The 3dσ level of FO¹⁶⁺ at R = 0.3 bohr

An electron in ℝ³ has H = −½Δ − 9/r_A − 8/r_B in atomic units, with A and B fixed 0.3 apart. In ξ = (r_A+r_B)/0.3 and η = (r_B−r_A)/0.3, 3dσ has axial angular momentum m = 0, no node in ξ and 2 nodes in η. We enclose the 3dσ eigenvalue E.

Bounds are rounded outwards (lower ones down, upper ones up). Gaps and percentages come from the printed numbers, unless stated otherwise.

At R = 0 the level is the 3d state of charge 17, at −289/18. 1sσ, 2pσ and 3dσ never cross, so at large R they end at −81/2 (n = 1 on A), −32 (n = 1 on B) and −81/8 (n = 2 on A), 3dσ with parabolic numbers n₁ = 0, n₂ = 1. The united-atom series −289/18 − (4624/315)R² estimates −17.38, without proof.

With E = −(200/9)p², 2r_Ar_B(H−E) splits into
X = −∂(ξ²−1)∂ + p²(ξ²−1) − 5.1ξ on ξ > 1 and Y = −∂(1−η²)∂ + p²(1−η²) − 0.3η on |η| < 1.
Let α be X's lowest eigenvalue, and β Y's third. Both grow with p, and they cancel at the p of 3dσ. So any p and λ with α ≥ λ ≥ −β prove E ≥ −(200/9)p², and the reverse inequalities prove the reverse.

For a lower bound take p = 0.897 and λ = −6.38, and put ν = 5.1/2p = 850/299 and x = 1.794(ξ−1). Expand in Laguerre functions, f = e^(−x/2) Σ cₖLₖ(x). X is the diagonal 3.588(k+1/2) − ν(ν−1) − 5.1, plus D†D with D = x d/dx + x/2 − 551/299. D†D is a sum of squares that link neighbouring k. Dropping the squares that reach k ≥ 3 can only lower X + 6.38. It leaves a diagonal tail ≥ 8.59 and this form, exact in the proof and rounded here:
−2.165c₀² + 1.423c₁² + 5.011c₂² + (1.843c₀ + c₁)² + (0.8428c₁ + 2c₂)².
Gaussian elimination, here and below on the exact form, gives the pivots 1.23 (c₀), 0.375 (c₁), 1.44 (c₂). Each negative one counts an eigenvalue under λ, and with no negative pivot, α ≥ −6.38.

On series Σ (2l+1)uₗPₗ(η) of Legendre polynomials, Y − 6.38 has the form Σ [(2l+1)(l²+l−6.68)uₗ² + 0.3(l+1)(uₗ−uₗ₊₁)² + 0.804609(l+1)(l+2)(uₗ−uₗ₊₂)²/(2l+3)]. Dropping the squares that reach l ≥ 6 leaves a tail ≥ 35.32 and this symmetric 6×6 band matrix:
l | diagonal | to l+1 | to l+2 | pivot
0 | −5.844 | −0.3 | −0.5364 | −5.84
1 | −12.17 | −0.6 | −0.9655 | −12.2
2 | 0.01574 | −0.9 | −1.379 | 0.0919
3 | 42.09 | −1.2 | −1.788 | 34.2
4 | 124.0 | −1.5 | – | 97.5
5 | 259.8 | – | – | 260
With 2 negative pivots, β ≥ 6.38 and E ≥ −(200/9)(0.897)² ≥ −17.89.

For an upper bound keep every square, but set the coefficients with k ≥ 3 or l ≥ 6 to zero, which can only raise α and β. At p = 0.89, λ = −6.4 and ν = 255/89, X + 6.4 gives
−2.264c₀² + 1.296c₁² + 4.856c₂² + (1.865c₀ + c₁)² + (0.8652c₁ + 2c₂)² + (−0.1348c₂)²,
which is about −2.1 at (c₀, c₁, c₂) = (6, −4, 1), so α < −6.4. Y − 6.4 gives Σ [(2l+1)(l²+l−6.7)uₗ² + 0.3(l+1)(uₗ−uₗ₊₁)² + 0.7921(l+1)(l+2)(uₗ−uₗ₊₂)²/(2l+3)]:
l | diagonal | to l+1 | to l+2 | pivot
0 | −5.872 | −0.3 | −0.5281 | −5.87
1 | −12.25 | −0.6 | −0.9505 | −12.2
2 | −0.1140 | −0.9 | −1.358 | −0.0397
3 | 41.91 | −1.2 | −1.760 | 60.4
4 | 125.9 | −1.5 | – | 159
5 | 263.9 | – | – | 264
With 3 negative pivots, β < 6.4 and E < −17.60.

Keeping N Laguerre and L Legendre terms, and tuning p, gives these bounds on E. The spreads are the distances between the two bounds on α, and on β, at the true p.
N | L | α spread | β spread | lower | upper | gap/(−E) | time
0 | 0 | – | – | −28.3 | none | – | 6 ms
2 | 4 | 0.2 | 0.3 | −19.1 | −17.4 | 9.6% | 9 ms
3 | 6 | 0.0002 | 5×10⁻⁵ | −17.78886 | −17.78794 | 0.0052% | 8 ms
4 | 8 | 9×10⁻⁶ | 2×10⁻⁹ | −17.788326 | −17.788298 | 0.00016% | 10 ms
5 | 8 | 7×10⁻⁷ | 2×10⁻⁹ | −17.7883131 | −17.7883109 | 1.2×10⁻⁵% | 9 ms
6 | 8 | 9×10⁻⁸ | 2×10⁻⁹ | −17.78831217 | −17.78831190 | 1.5×10⁻⁶% | 6 ms
The first row, with no squares, solves 2p + 2.55/p − 6.5025/p² = −0.6. With long cuts but one whole group of squares omitted, the bound is −24.3 without D†D (37% too low), −19.2 without p²(1−η²) (7.9% too low) and −18.77 without 0.3(1−η) (5.5% too low). The estimate −17.38 was 2.3% too high.

Uncertified, the eigenfunctions of X and Y for 3dσ have ⟨ξ⟩ = 2.559, ⟨ξ²⟩ = 7.808, ⟨η⟩ = −0.012 and ⟨η²⟩ = 0.507. So ⟨1/r_A⟩ = (20/3)(2.559 − 0.012)/(7.808 − 0.507) = 2.33, ⟨1/r_B⟩ = (20/3)(2.559 + 0.012)/(7.808 − 0.507) = 2.35. Their unrounded values give ⟨−½Δ⟩ = 21.9 and, by the virial theorem, dE/dR = −14.

Going through the components of 3d, cuts that reach a gap of 0.01% before rounding give:
level | ξ, η nodes | p | N | L | E
3dσ | 0, 2 | 0.89 | 3 | 5 | [−17.790, −17.787]
3dπ | 0, 1 | 0.86 | 4 | 4 | [−16.506, −16.505]
3dδ | 0, 0 | 0.82 | 3 | 3 | [−15.033, −15.032]
This proves 3dσ < 3dπ < 3dδ.